Bounds on the spread of a 9a₁ hole in SiCl₂

SiCl₂ lies in the yz plane, with z pointing from Si along the bisector of its two equal bonds. It has Si–Cl = 2.11 Å and ∠ClSiCl = 102°. Ĥ is the Coulomb Hamiltonian of 14 electrons (34 more are frozen) in 10 orbitals: 9a₁² 7b₂² 10a₁² 3b₁² 2a₂² 8b₂² 11a₁² of Hartree–Fock (RHF) in cc-pVDZ, and the 3 virtual combinations closest to the STO-3G space. Its rounded integrals define a finite-basis problem, not the continuum one. Energies are in eV, with totals counted from E(RHF) = −1208.007 Eh. The Fock levels are 9a₁ −18.34 (55% on Cl), 7b₂ −14.88 (82% on Cl), 10a₁ −13.99 (88% on Cl), 3b₁ −13.65 (90% on Cl), 2a₂ −12.81 (100% on Cl), 8b₂ −12.43 (100% on Cl), 11a₁ −10.33 (62% on Si), 4b₁ 2.46 (90% on Si), 12a₁ 7.24 (70% on Si) and 9b₂ 7.29 (77% on Si). Percentages are uncertified weights of orbitals on sets of like atoms and, below, of vectors in excitations i → a of the RHF determinant (only the largest are listed).

ψ is the lowest of 1294 ¹A₁ states (in C₂v). An electron is suddenly removed from 9a₁. Bound the probability F(t) that the ion is left less than t above ψ, from k Lanczos steps on the normalized hole state. Their diagonal and off-diagonal elements a_k and b_k are fixed by its first 2k energy moments (ψ comes from an untimed, verified diagonalization). Bounds are rounded outwards. Widths are taken from the printed bounds; other table entries, intermediate steps and diagnostics use unrounded values.

The 9a₁ spin orbital has occupation 0.9915, and its hole spreads over 3498 ²A₁ states with mean a₁ = 18.465, against Koopmans' 18.34. The variance, b₁² = 3.250², is 31% 7b₂ 11a₁ → 9b₂, 11% 7b₂ 2a₂ → 4b₁ and 10% 7b₂² → 12a₁. By Cantelli, F(14) ≤ 3.250²/(3.250² + 4.465²) ≈ 0.347 and F(26) ≥ 7.535²/(3.250² + 7.535²) > 0.842.

With a₂ = 25.563 and b₂ = 6.304, the orthonormal polynomials at t = 20 are p₁ = 1.535/3.250 = 0.4723 and p₂ = (−5.563×0.4723 − 3.250)/6.304 = −0.9323. So a line at 20 can hold at most 1/(1 + 0.4723² + 0.9323²) < 0.479. It does so when the Lanczos matrix is extended to 3×3 with the diagonal element 20 − 6.304×0.4723/(−0.9323) ≈ 23.2, which gives the rounded weights 0.4836 at 15.9, 0.4780 at 20 and 0.0384 at 31.3. By the Chebyshev–Markov–Stieltjes inequalities, its weight below t, without and with that line, encloses the true one: F(20) is in [0.483, 0.962]. No gap is needed.

The chain goes on with (a, b) = (38.6, 13.5), (45.3, 18.4), …, and 32 steps take 510 ms. The table bounds F(t), and its last row the most that any cell of a fine partition of the energy axis can hold:
t | k = 1 | k = 2 | k = 4 | k = 8 | k = 16 | k = 32
14 | [0, 0.347] | [0, 0.146] | [0, 0.035] | [0, 0.009] | [0, 0.006] | [0, 0.001]
16 | [0, 0.636] | [0, 0.506] | [0, 0.344] | [0, 0.267] | [0, 0.214] | [0, 0.109]
17 | [0, 0.832] | [0, 0.825] | [0.003, 0.811] | [0.068, 0.761] | [0.126, 0.729] | [0.252, 0.577]
18 | [0, 0.981] | [0.052, 0.932] | [0.322, 0.857] | [0.426, 0.823] | [0.497, 0.795] | [0.674, 0.745]
19 | [0.026, 1] | [0.282, 0.951] | [0.545, 0.879] | [0.576, 0.863] | [0.625, 0.838] | [0.715, 0.772]
20 | [0.182, 1] | [0.483, 0.962] | [0.641, 0.904] | [0.657, 0.893] | [0.701, 0.865] | [0.732, 0.841]
22 | [0.541, 1] | [0.691, 0.981] | [0.728, 0.961] | [0.761, 0.938] | [0.788, 0.915] | [0.822, 0.885]
26 | [0.842, 1] | [0.845, 1] | [0.874, 0.998] | [0.886, 0.996] | [0.909, 0.989] | [0.927, 0.980]
any one line | ≤ 1 | ≤ 0.91 | ≤ 0.82 | ≤ 0.73 | ≤ 0.67 | ≤ 0.45

Diagonalization (uncertified) finds the main lines 0.28 at 16.15 (57% 3b₁ 11a₁ → 4b₁), 0.44 at 17.19 (42% 9a₁ hole), 0.080 at 19.81 (45% 11a₁² → 12a₁) and 0.047 at 23.60 (44% 7b₂ 11a₁ → 9b₂). The widest interval left, at t = 17, is 0.19 eV from the line at 17.19. At k = 32, the moments prove that no state of the ion holds half of the 9a₁ hole, so the orbital picture fails for it.

For each hole, the same bounds on F at a window's two ends bound the weight in it:
hole | occupation | a₁ | b₁ | k | heaviest Ritz line | window | weight in it
9a₁ | 0.991 | 18.47 | 3.25 | 32 | 0.444 at 17.21 | 15 to 19 | [0.714, 0.771]
7b₂ | 0.994 | 15.00 | 3.65 | 32 | 0.862 at 13.90 | 12 to 16 | [0.911, 0.915]
10a₁ | 0.998 | 14.03 | 3.73 | 32 | 0.894 at 12.85 | 11 to 15 | [0.893, 0.895]
3b₁ | 0.996 | 13.72 | 3.59 | 32 | 0.906 at 12.68 | 11 to 15 | [0.914, 0.916]
2a₂ | 0.998 | 12.85 | 3.77 | 32 | 0.927 at 11.85 | 10 to 14 | [0.927, 0.928]
8b₂ | 0.999 | 12.50 | 3.87 | 32 | 0.930 at 11.50 | 9 to 13 | [0.929, 0.931]
11a₁ | 0.981 | 10.54 | 3.81 | 32 | 0.951 at 9.72 | 8 to 12 | [0.950, 0.952]